Boundary terms in a cluster bound for the extended Hubbard model on a chain with four-rings and three sites per cell at n = 7/9

Spin-½ electrons move on an infinite one-dimensional lattice with sites A, B and C in each cell. Each cell's bonds, with the far end's cell offset in brackets, are of four types:
  α: A–C
  β: B–C
  γ: A–A(1)
  δ: C–C(1)
Coordination numbers are 3 for A, 1 for B, and 4 for C.

  H = Σ_bonds [−t T_ij + V n_i n_j] + Σ_sites U d_i,

with T_ij = Σ_σ (c†_iσ c_jσ + h.c.), n_i = n_i↑ + n_i↓ and d_i = n_i↑ n_i↓. Here t = 1, V = 1 and U = 2. There are n = 7/9 electrons per site, or 7/3 per cell, and e is the ground-state energy per site.

Take the clusters I = A0 B0 C0 C1 and II = A0 A1 C1 A2, with sites numbered 1 to 4 in that order. Sites are named by position, so B1 is site B of cell 1. Which equalities between the means of equivalent operators raise their lower bound on e most, starting from equal weights?

Bounds are rounded outwards (lower ones down, upper ones up). Gaps and percentages come from the printed numbers.

Averaging a ground state over the lattice's symmetries keeps its energy and gives equivalent terms equal means. So if a cluster operator h has the same total coefficient, for each type of term, as one cell of H − μ Σ n_i, then 3e − (7/3)μ = ⟨h⟩, which is at least the lowest level λ of h over all sectors of particle number and Sᶻ. Each bound has its own best μ, and a cluster's means refer to a mixture of the lowest states of h with the right density. Cluster I has the bonds α 13, β 23, δ 34. Cluster II has the bonds α 23, γ 12 24. Equal weights on all their symmetric copies give
  h on I = −(2/3) T_13 − (T_23 + T_34) + 0.8(d_1 + d_3 + d_4) + 2 d_2 + (2/3) n_1 n_3 + (n_2 n_3 + n_3 n_4) − μ[0.4(n_1 + n_3 + n_4) + n_2],
  h on II = −(1/3) T_23 − 0.5(T_12 + T_24) + 0.4(d_1 + d_2 + d_3 + d_4) + (1/3) n_2 n_3 + 0.5(n_1 n_2 + n_2 n_4) − μ[0.2(n_1 + n_2 + n_3 + n_4)],
and, adding the two λ, e ≥ −0.8317 at μ ≈ 1.64. The largest sector has 36 states. Some of the means that should agree are (uncertified)
  d_1 in I 0.046, d_1 in II 0.056, d_2 in II 0.152;
  d_3 in I 0.091, d_4 in I 0.045, d_3 in II 0.047;
  T_13 in I 0.819, T_23 in II 0.725;
  n_1 n_3 in I 0.398, n_2 n_3 in II 0.487;
  n_1 in I 0.856, n_1 in II 0.589, n_2 in II 0.732;
  n_3 in I 0.573, n_4 in I 0.588, n_3 in II 0.808.

Upper bounds come from trial states. Uncorrelated sites, filled at random so as to minimize just the on-site terms, have energy 196/243. A Hartree–Fock state in a doubled cell (local spins up to 0.35, a net spin of 0.06 per site, densities that differ by up to 0.24 on equivalent sites) gives e ≤ −0.3983. Matrix-product states of bond dimension 16, 40 and 100 give e ≤ −0.3904, −0.4202 and −0.4345. A gap is the distance from a lower bound to −0.4345, relative to the energy 196/243 + 0.4345 ≈ 1.2411 gained over the uncorrelated sites.

If operators F and G are equivalent in the lattice, a multiple of F − G may be added to h, and the best one forces ⟨F⟩ = ⟨G⟩. Below, operators are averaged over the permutations generated by (1 4) in II. We write X_ij = Σ_σ (c†_iσ c_jσ + h.c.) n_i,−σ and Y_ij = Σ_σ (c†_iσ c_jσ + h.c.)(n_i,−σ − n_j,−σ)². For the five types of operator whose means disagree most, among simple ones on up to three orbitals, imposing just the most violated relation gives
  T_14 in I − T_13 in II, with mean 0.630: e ≥ −0.8285;
  Y_14 in I − Y_13 in II, with mean 0.421: e ≥ −0.8248;
  n_1 in I − n_1 in II, with mean 0.267: e ≥ −0.8211;
  X_14 in I − X_13 in II, with mean 0.240: e ≥ −0.8212;
  n_3 in II − n_3 in I, with mean 0.235: e ≥ −0.8305.
Each step below makes such trials and keeps the best, reoptimizing all coefficients. An arrow is a translation, and ~ another symmetry.
step | F | G | their sites | ⟨F⟩, ⟨G⟩ before | both after | lower bound | its rise as a share of the starting gap
1 | n_1 in I | n_1 in II | A0 → A0 | 0.856, 0.589 | 0.651 | −0.8211 | 2.7%
2 | T_14 in I | T_13 in II | A0 C1 → A0 C1 | 1.101, 0.201 | 0.507 | −0.8042 | 4.3%
3 | X_34 in I | X_43 in I | C0 C1 ~ C1 C0 | 0.317, 0.177 | 0.312 | −0.8000 | 1.1%
4 | n_4 in I | n_3 in I | C1 → C0 | 0.724, 0.566 | 0.625 | −0.7958 | 1.1%
5 | d_1 in II | d_1 in I | A0 → A0 | 0.136, 0.031 | 0.065 | −0.7869 | 2.2%
6 | n_1 in I | n_2 in II | A0 → A1 | 0.733, 0.623 | 0.687 | −0.7861 | 0.2%
7 | n_1 n_4 in I | n_1 n_3 in II | A0 C1 → A0 C1 | 0.452, 0.289 | 0.488 | −0.7847 | 0.4%
8 | X_21 in II | X_12 in II | A1 A0 ~ A0 A1 | 0.399, 0.268 | 0.390 | −0.7773 | 1.9%
9 | d_3 in I | d_3 in II | C0 → C1 | 0.114, 0.071 | 0.108 | −0.7748 | 0.6%
10 | Y_23 in II | Y_13 in I | A1 C1 → A0 C0 | 0.612, 0.478 | 0.514 | −0.7728 | 0.5%
11 | d_2 in II | d_1 in II | A1 → A0 | 0.119, 0.102 | 0.097 | −0.7706 | 0.6%
12 | X_32 in II | X_31 in I | C1 A1 → C0 A0 | 0.329, 0.255 | 0.269 | −0.7704 | 0.1%

At step 5 the largest mismatch, 0.164 between Y_14 in I and Y_13 in II, would have gained 0.0017, against 0.0089 for the one kept. Steps 2, 3, 7, 8, 10 and 12 bring in operators that h did not contain. Rounded to three decimals, the final certificate, at μ = 1.747, adds to h
  −0.031(n_1 in I − n_1 in II) + 0.11(T_14 in I − T_13 in II) + 0.143(X_34 in I − X_43 in I) + 0.204(n_4 in I − n_3 in I) + 0.702(d_1 in II − d_1 in I) + 0.394(n_1 in I − n_2 in II) − 0.013(n_1 n_4 in I − n_1 n_3 in II) + 0.154(X_21 in II − X_12 in II) + 0.318(d_3 in I − d_3 in II) + 0.054(Y_23 in II − Y_13 in I) + 0.817(d_2 in II − d_1 in II) + 0.017(X_32 in II − X_31 in I).
With 0, 1, 2, … electrons the lowest levels are about 0.00, −2.65, −4.289, −4.288, −4.288, −4.22, −3.71, 1.51, 7.67 on I; 0.00, −1.37, −2.099, −2.099, −2.099, −2.098, −1.96, 0.47, 3.85 on II. The proved minima give e ≥ [−4.2891 − 2.0993 + 1.747 × 7/3]/3 ≥ −0.7707. A separate certificate, not shown, has less rounded coefficients, and its own minima over all particle numbers give −0.7704.

Optimizing the weights of H's terms imposes 10 relations and gives −0.7840. Whole families, with S_i the spin at i and P_ij = c†_i↑ c†_i↓ c_j↓ c_j↑ + h.c., add to that:
family | more relations | lower bound | share of that gap closed
+ T_ij | 1 | −0.7687 | 4.4%
+ Y_ij | 2 | −0.7709 | 3.7%
+ X_ij | 6 | −0.7755 | 2.4%
+ S_i·S_j | 2 | −0.7784 | 1.6%
+ n_i n_j | 1 | −0.7788 | 1.5%
+ P_ij | 2 | −0.7790 | 1.4%
+ n_i d_j | 6 | −0.7823 | 0.5%
+ the families on up to two orbitals together | 22 | −0.7668 | 4.9%
The single families' largest mismatches at the optimized weights are T_14 in I 1.105 against T_13 in II 0.582; Y_14 in I 0.641 against Y_13 in II 0.174; X_41 in I 0.363 against X_31 in II 0.188; S_1·S_3 in II 0.0002 against S_1·S_4 in I −0.125; n_1 n_3 in II 0.460 against n_1 n_4 in I 0.280; P_14 in I 0.139 against P_13 in II 0.021; n_1 d_3 in II 0.068 against n_1 d_4 in I 0.019.
The family d_i d_j, with two relations, gains next to nothing alone and has no row. The last row took 0.3 s from a warm start, and the twelve chosen relations reach 94% of its gain over their starting point.

The gap 0.3323 of the best bound splits among the terms of H by the difference of their uncertified means:
term | coefficient per site | mean in the bound | in the best trial state | part of the gap
d_i on A | 2/3 | 0.1062 | 0.1053 | −0.0006
d_i on B | 2/3 | 0.1511 | 0.1902 | 0.0261
d_i on C | 2/3 | 0.1053 | 0.0704 | −0.0233
T_ij on α bonds | −1/3 | 0.8288 | 0.6216 | 0.0691
n_i n_j on α bonds | 1/3 | 0.2965 | 0.2872 | −0.0031
T_ij on β bonds | −1/3 | 1.1845 | 1.2321 | −0.0159
n_i n_j on β bonds | 1/3 | 0.4652 | 0.4193 | −0.0153
T_ij on γ bonds | −1/3 | 1.1721 | 0.9524 | 0.0732
n_i n_j on γ bonds | 1/3 | 0.2577 | 0.3278 | 0.0234
T_ij on δ bonds | −1/3 | 1.0774 | 0.5030 | 0.1915
n_i n_j on δ bonds | 1/3 | 0.2180 | 0.2393 | 0.0071
These approximate parts add up to 0.3322.

Result: −0.7668 ≤ e ≤ −0.4345, a gap of 27%. The lower bound comes from adding the families on up to two orbitals together, by a separate certificate that is not shown. The best mean-field energy found, −0.3983, is too high by 0.0362 to 0.3685.